Finite-size gap criteria for a qubit chain with a deformed, magnetized cluster state

On an infinite chain with the states |0⟩, |1⟩, Ω has amplitudes ⋯A(s₁)A(s₂)⋯, where
A(0) = [[0,0], [1,1]]
A(1) = [[2/3,−1/3], [0,0]]
In H = Σhᵢ, each h projects 3 adjacent sites on the kernel of their density matrix in Ω. Bound the bulk gap Δ.

All bounds are rounded outwards (lower ones down, upper ones up). The percentage width comes from the printed bounds.

The entries of A(s₁)A(s₂)A(s₃) give the 3-site states that occur in Ω:
(1,1): −(1/3)|100⟩ − (2/9)|101⟩ − (2/9)|110⟩ + (8/27)|111⟩
(1,2): −(1/3)|100⟩ + (1/9)|101⟩ − (2/9)|110⟩ − (4/27)|111⟩
(2,1): |000⟩ + (2/3)|001⟩ − (1/3)|010⟩ + (4/9)|011⟩
(2,2): |000⟩ − (1/3)|001⟩ − (1/3)|010⟩ − (2/9)|011⟩
They span 4 of 8 dimensions. Products of length 2 span all 2×2 matrices and 3 sites have exactly 4 zero-energy states. So on any longer stretch those differ only by their end indices, and Ω is the infinite chain's only one. The range of h is the orthogonal complement, spanned by these orthogonal vectors (squared norms in brackets):
φ₁ = |000⟩ + 3|010⟩ (10)
φ₂ = 2|001⟩ − 3|011⟩ (13)
φ₃ = 2|100⟩ − 3|110⟩ (13)
φ₄ = 4|101⟩ + 3|111⟩ (25)

H² is H plus anticommutators, and only those of overlapping terms can be negative. Projectors obey {h₁,h₂} ≥ −c(h₁ + h₂), where c² is the largest eigenvalue x < 1 of h₁h₂. Its distinct blocks with such an x above 0, with the inner products of the unnormalized vectors:
φ₁|0⟩, φ₂|0⟩ against |0⟩φ₁, |0⟩φ₃: [[1,6], [6,9]]; (16900x − 729)(x − 1) = 0; x = 729/16900
φ₁|1⟩, φ₂|1⟩ against |0⟩φ₂, |0⟩φ₄: [[2,12], [−6,−9]]; (21125x − 1458)(x − 1) = 0; x = 1458/21125
φ₃|1⟩, φ₄|1⟩ against |1⟩φ₂, |1⟩φ₄: [[4,−12], [−12,9]]; (105625x − 11664)(x − 1) = 0; x = 11664/105625
So c ≤ 108/325, and likewise 0 at distance 2: H² ≥ (1 − 2Σc)H gives Δ ≥ 109/325.

Finite-size criteria. Let εₘ be the least nonzero level of m consecutive terms. Here ε₉ ≥ 0.5327, so for weights wⱼ the translates of (Σwⱼhⱼ)² sum to at least ε₉(Σwⱼ)²H/9, by Cauchy–Schwarz. That sum counts the products of terms n apart with weight qₙ = Σwⱼwⱼ₊ₙ. Compared with q₂H², it lacks only products of commuting terms, which are ≥ 0, and h² = h and {h,h′} ≤ h² + h′² bound its excess.
Knabe's flat weights: w = (1, 1, 1, 1, 1, 1, 1, 1, 1), q = (9, 8, 7, 6, 5, 4, 3, 2, 1), so 7H² + 4H ≥ (9²/9)·0.5327H, and Δ ≥ 0.113.
Gosset and Mozgunov's j(m + 1 − j): w = (9, 16, 21, 24, 25, 24, 21, 16, 9), q = (3333, 3168, 2772, 2240, 1659, 1104, 634, 288, 81), so 2772H² + 1353H ≥ (165²/9)·0.5327H, and Δ ≥ 0.0932.

The transfer map E(X) = ΣA(s)XA(s)ᵀ is [[4,−2,−2,1], [0,0,0,0], [0,0,0,0], [9,9,9,9]]/9 on X₁₁,X₁₂,X₂₁,X₂₂. From x²(9x² − 13x + 3) = 0 its top eigenvalue is λ = (13 + √61)/18, with left eigenvector L = [[1,0.4234], [0.4234,0.7117]] and right R = diag(1, 6.405). The next in modulus is 0.2883, so the correlation length is 0.720.

Upper bound. Superpose, with phases zˣ = e^(ikx), the states in which site x has B in place of A, where B(0) = e₂₁ + e₂₂, B(1) = 0 in matrix units eᵢⱼ. A term of H feels only the copies with B under it, and each φ contributes (from unrounded λ, L and R, here and below):
φ | N = ⟨φ|BAA + zABA + z²AAB⟩ | tr(N†LNR)/‖φ‖²
φ₁ | ze₂₁ + ze₂₂ | 0.5270
φ₂ | (4/3)ze₂₁ − (2/3)ze₂₂ | 0.2532
φ₃ | −(2/3)ze₁₁ − (2/3)ze₁₂ | 0.2532
φ₄ | −(8/9)ze₁₁ + (4/9)ze₁₂ | 0.08221
The sum 1.116, over λ³tr(LR) = 8.589, is the energy per site: 0.1299 at k = 0. Less their component 0.820 along Ω, copies 0,1,2,3 sites apart overlap by 0.148, 0.0368, 0.00918, 0.00229, and the Fourier sum of all overlaps is the squared norm per site, 0.2456. So Δ ≤ 0.529. The single mode Σₓe^(ikx)(Oₓ − ⟨O⟩)Ω with O = |0⟩⟨0| and k = 0 gives 0.529. Optimizing B on 1, 2, 3, 4, 5, 6 sites (4, 8, 16, 32, 64, 128 parameters, 0.1 s) gives Δ ≤ 0.52683, 0.52659, 0.526547, 0.526542, 0.526542, 0.526542 at k = 0.

The lower bounds from each length follow. A semidefinite program also finds a γ for which H² − γH splits into positive m-term pieces and positive distant products, so Δ ≥ γ.
m | largest matrix | εₘ ≥ | Knabe | Gosset–Mozgunov | unknowns in the program | γ | seconds
3 | 8 | 0.5812 | none | none | 24 | 0.516 | 0.04
4 | 16 | 0.5537 | none | none | 112 | 0.5244 | 0.05
5 | 32 | 0.5432 | none | none | 480 | 0.52621 | 0.1
6 | 64 | 0.5383 | none | none | 1984 | 0.526468 | 3
7 | 128 | 0.5357 | none | none | – | not run | 0.06
8 | 256 | 0.5339 | 0.0452 | 0.000650 | – | not run | 0.2
9 | 512 | 0.5327 | 0.113 | 0.0932 | – | not run | 0.9

So 0.526468 ≤ Δ ≤ 0.526542, a width of 0.014% of the upper bound.

Multiplying A(1) by t and rebuilding h gives these brackets, from γ on 5 terms and B on 5 sites:
t | correlation length | Δ
1/3 | 0.301 | 0.927 to 0.928
1/2 | 0.393 | 0.842 to 0.843
1 | 0.720 | 0.526 to 0.527
2 | 0.798 | 0.468 to 0.470
3 | 0.549 | 0.680 to 0.681